Free energy of a spin-1 Heisenberg cluster of six sites

Quantum spins a, b, c, d, e, f of size 1 have H = ΣJ S·S′ = a·b + a·c + d·e + d·f − (a·d + e·f). With ħ and Boltzmann's constant 1, bound F = −T ln Z at T = 2.

Bounds are rounded outwards (lower ones down, upper ones up), and the gaps between them come from the printed numbers.

There are 3⁶ = 729 states. With X = S(S + 1) = 2, the means mₙ of Hⁿ over them are m₁ = 0, m₂ = ΣJ²XX′/3 = (4×2² + 2×2²)/3 = 8 and, with one triangle, def, m₃ = (2/3)ΣΠ(JX) − ΣJ³XX′/6 = (2/3)(−8) − 8/6 = −20/3. Exact integer traces give the next ones as 1472/9, −10300/27, 14792/3, −58324/3.

Adding angular momenta, a·(b + c) ≥ −3, −a·d ≥ −1, d·(e + f) ≥ −3 and −e·f ≥ −1, so H ≥ −8. Likewise a·(b + c) ≤ 2, −a·d ≤ 2, d·(e + f) ≤ 2 and −e·f ≤ 2, so H ≤ 8.

Z/729 is the mean over the spectrum of φ(x) = exp(−(1/2)x), whose derivatives alternate in sign. A Gauss, Radau or Lobatto rule replaces the spectrum by a few weighted nodes with the same first K moments. It fixes none, one or both of those two ends as nodes, and the others are the roots of an orthogonal polynomial. By Hermite's remainder it overestimates Z if it has a node at −8, and otherwise underestimates it.
K = 2: Radau gives (1/9) φ(−8) + (8/9) φ(1) ≈ 6.066 + 0.539, so F ≥ −16.960.
   Radau gives (8/9) φ(−1) + (1/9) φ(8) ≈ 1.4655 + 0.0020, so F ≤ −13.950.
K = 3: Lobatto gives (47/682) φ(−8) + 0.8752 φ(5/42) + (37/662) φ(8) ≈ 3.763 + 0.825 + 0.001, so F ≥ −16.231.
   Gauss, from the roots of 6x² + 5x − 48, gives 0.4271 φ((−5 − √1177)/12) + 0.5729 φ((−5 + √1177)/12) ≈ 2.197 + 0.169, so F ≤ −14.905.
K = 4: Radau, from the roots of 222x² − 238x − 1353, gives 0.02866 φ(−8) + 0.54334 φ(−1.9902) + 0.4280 φ(3.062) ≈ 1.5648 + 1.4697 + 0.0926, so F ≥ −15.464.
   Radau, from the roots of 6x² + 14x − 39, gives 0.3143 φ((−7 − √283)/6) + 0.6660 φ((−7 + √283)/6) + (9/457) φ(8) ≈ 2.288 + 0.294 + 0.0004, so F ≤ −15.080.
K = 5: Lobatto, from the roots of 98559x² + 24570x − 616181, gives 0.020915 φ(−8) + 0.44269 φ(−2.628) + 0.52665 φ(2.379) + 0.0097423 φ(8) ≈ 1.142 + 1.647 + 0.160 + 0.0002, so F ≥ −15.347.
   Gauss, from the roots of 3807x³ + 7770x² − 71357x − 36780, gives 0.1443 φ(−5.257) + 0.5746 φ(−0.4952) + 0.2811 φ(3.711) ≈ 1.999 + 0.736 + 0.044, so F ≤ −15.227.
K = 6: Radau, from the roots of x³ − 0.46429x² − 16.058x + 5.6075, gives 0.01171 φ(−8) + 0.23855 φ(−3.9547) + 0.5413 φ(0.3483) + 0.2084 φ(4.071) ≈ 0.6393 + 1.7232 + 0.4548 + 0.0272, so F ≥ −15.275.
   Radau, from the roots of x³ + 3.6294x² − 15.037x − 19.986, gives 0.1073 φ(−5.662) + 0.5210 φ(−1.120) + 0.3678 φ(3.152) + 0.003945 φ(8) ≈ 1.820 + 0.912 + 0.076 + 7×10⁻⁵, so F ≤ −15.248.

Twenty traces took 0.2 s. Gaps are relative to −T ln 729 − F, which is 2.08 at the last row's midpoint, and K = 11 is skipped.
K | F ≥ | F ≤ | gap
6 | −15.275 | −15.248 | 1.3%
7 | −15.2665 | −15.2605 | 0.29%
8 | −15.2629 | −15.2618 | 0.053%
9 | −15.26257 | −15.26236 | 0.010%
10 | −15.262443 | −15.262413 | 0.0014%
12 | −15.26243033 | −15.26242983 | 2.4×10⁻⁵%
For the lower bound at K = 6, the bond-by-bond floor −10 gives −15.290, and the floor −7.56 from a certified diagonalization gives −15.271.

The susceptibility has χT = tr M²e^(−H/T)/Z, with M = ΣSᶻ. The same rules bound that trace, on the spectrum weighted by M², and it is divided by the opposite bound on Z. The mean of M² over all states is ΣX/3 = 4, that of M²H is (2/9)ΣJXX′ = 16/9, and higher powers of H give 664/27, 160/27, 31640/81, −99328/243. With K = 12:
T | F ≥ | F ≤ | χT ≥ | χT ≤
8 | −53.249 | −53.248 | 3.724 | 3.725
4 | −27.414 | −27.413 | 3.371 | 3.372
2 | −15.263 | −15.262 | 2.647 | 2.648
1 | −10.267 | −10.266 | 1.864 | 1.867
1/2 | −8.59 | −8.55 | 1.56 | 1.80